Delsarte–Yudin bounds for 41 pure states on ℂP² with the Yukawa repulsion exp(−4r)/r

N = 41 pure states of a system with 3 levels act as classical particles. Unit vectors x and y have the distance r = √(1 − |⟨x,y⟩|²). The energy E sums exp(−4r)/r over all 820 pairs, and E₀ is its minimum.

Bounds are rounded outwards (lower ones down, upper ones up). Gaps come from the printed bounds.

Write exp(−4r)/r as f(t), with t = |⟨x,y⟩|². The zonal polynomials of ℂP² are P₁ = (3t − 1)/2, P₂ = (10t² − 8t + 1)/3, P₃ = (35t³ − 45t² + 15t − 1)/4, P₄ = (126t⁴ − 224t³ + 126t² − 24t + 1)/5, P₅ = (462t⁵ − 1050t⁴ + 840t³ − 280t² + 35t − 1)/6, … By the addition theorem, each structure factor S_k = 1 + (2/41) Σ_pairs P_k(t) is a sum of squares. For h = Σ c_k P_k,
E = 840.5 c₀ − 20.5 h(1) + Σ_pairs (f − h) + 20.5 Σ_(k≥1) c_k S_k,
so E₀ ≥ 840.5 c₀ − 20.5 h(1) if h ≤ f and c₁, c₂, … ≥ 0.

Where should h touch f? The uniform moments are ⟨t^j⟩ = 1/3, 1/6, 1/10, 1/15, 1/21, … If S₁ to S_m vanished, a particle's 40 partners would have Σ t^j = 41⟨t^j⟩ − 1 = 38/3, 35/6, 31/10, 26/15, 20/21, … up to j = m. Rule m, the Gauss or Radau quadrature for these sums, puts w partners at each root t of a polynomial. As f's derivatives are nonnegative, its Hermite interpolant there is an h ≤ f. Each has c_k ≥ 0, and proves E₀ ≥ 20.5 Σ w f. The last column is the rule's own 1 + Σ w P_(m+1)(t), which no real configuration can make negative. All entries are calculated from the unrounded t and w.
m | polynomial | t (w) | f(t) | lower bound | S_(m+1)
1 | 60t − 19 | 0.317 (40) | 0.04433 | 36.3 | −6.1
2 | t(76t − 35) | 0 (12.5), 0.461 (27.5) | 0.01832, 0.07212 | 45.35 | −3.6
3 | 320t² − 220t + 23 | 0.129 (22.52), 0.559 (17.48) | 0.02560, 0.1057 | 49.690 | −0.54
4 | t(115t² − 85t + 11) | 0 (3.11), 0.167 (20.84), 0.572 (16.05) | 0.01832, 0.02848, 0.1116 | 50.050 | 2.5
At m = 5, 175t³ + 135t² − 165t + 19 has a root outside (0, 1). Rule 4 has S₆ = 2.1, S₇ = −1.1, S₈ = 1.7, S₉ = 1.0, S₁₀ = 1.3.

For an explicit h of degree 4, round the nodes to 0, 0.15, 0.15, 0.55, 0.55 (doubled where h is tangent). Calculated unrounded and shown to 6 decimals, f's divided differences are
order 0: 0.018316, 0.027145, 0.027145, 0.101873, 0.101873
order 1: 0.058863, 0.074854, 0.18682, 0.416919
order 2: 0.106604, 0.279915, 0.575248
order 3: 0.315112, 0.738332
order 4: 0.76949
h = 0.018316 + 0.058863t + 0.106604t(t − 0.15) + 0.315112t(t − 0.15)² + 0.76949t(t − 0.15)²(t − 0.55)
= 0.018316 + 0.04044t + 0.15635t² − 0.338955t³ + 0.76949t⁴
= 0.075258 + 0.209276 P₁ + 0.212969 P₂ + 0.117603 P₃ + 0.030535 P₄.
Here f − h = t(t − 0.15)²(t − 0.55)² f⁽⁵⁾(ξ)/120 ≥ 0, h(1) = 0.645641 and E₀ ≥ 50.01.

Rule 4 violates S₇ ≥ 0. Linear programs go further, with h ≤ f proved in interval arithmetic.
degree | k > 4 held at S_k ≈ 0 | nearest shells t (w) with w ≥ 0.01, uncertified | lower bound | next S_k ≤ −0.002 (k ≤ 18) | seconds
7 | 7 | 0.06 (8.55), 0.2 (15.8), 0.575 (15.65) | 50.093 | – | 0.07

The best of 1000 numerical descents has, numerically, 41 inequivalent sites, with t from 0.006 to 0.651. Its verified energy gives 50.093 ≤ E₀ ≤ 50.376. Random positions average 78.09, so the correlation energy (the amount that the upper bound saves) is 27.71. Relative to the correlation energy, the gap is 51% at degree 1, 18% at 2, 2.5% at 3, 1.2% at 4 and 1.0% at 7.

Of the remaining gap of 0.283, Σ (f − h) supplies 49.3% (all shares are uncertified, and from unrounded values). Here the trial's pairs are assigned to the relaxed optimum's nearest shell in t:
r | partners, relaxed | partners, trial | share of gap
0.652 | 15.7 | 16.15 | 42.4%
0.894 | 15.8 | 12.83 | 5.6%
0.970 | 8.55 | 11.02 | 1.3%
The S_k supply 50.7%. Forbidding P_k at degree 7 adds the last column to the relative gap. A 0 means zero within the solvers' tolerance.
k | c_k | relaxed S_k | trial S_k | share of gap | loss
1 | 0.216 | 0 | 9.4×10⁻⁵ | 0.1% | 113%
2 | 0.225 | 0 | 0.0017 | 2.8% | 43%
3 | 0.131 | 0 | 0.011 | 10.4% | 16%
4 | 0.0373 | 0 | 0.11 | 29.8% | 1.1%
5 | 0 | 2.6 | 2.7 | 0% | 0
6 | 0 | 1.5 | 1.0 | 0% | 0
7 | 0.00272 | 0 | 0.38 | 7.6% | 0.15%

No slack term can exceed the gap, so a ground state has every r ≥ 0.34 (by interval bounds on the last f − h; the trial's least is 0.591) and S₁ ≤ 0.283/(20.5c₁) ≤ 0.064.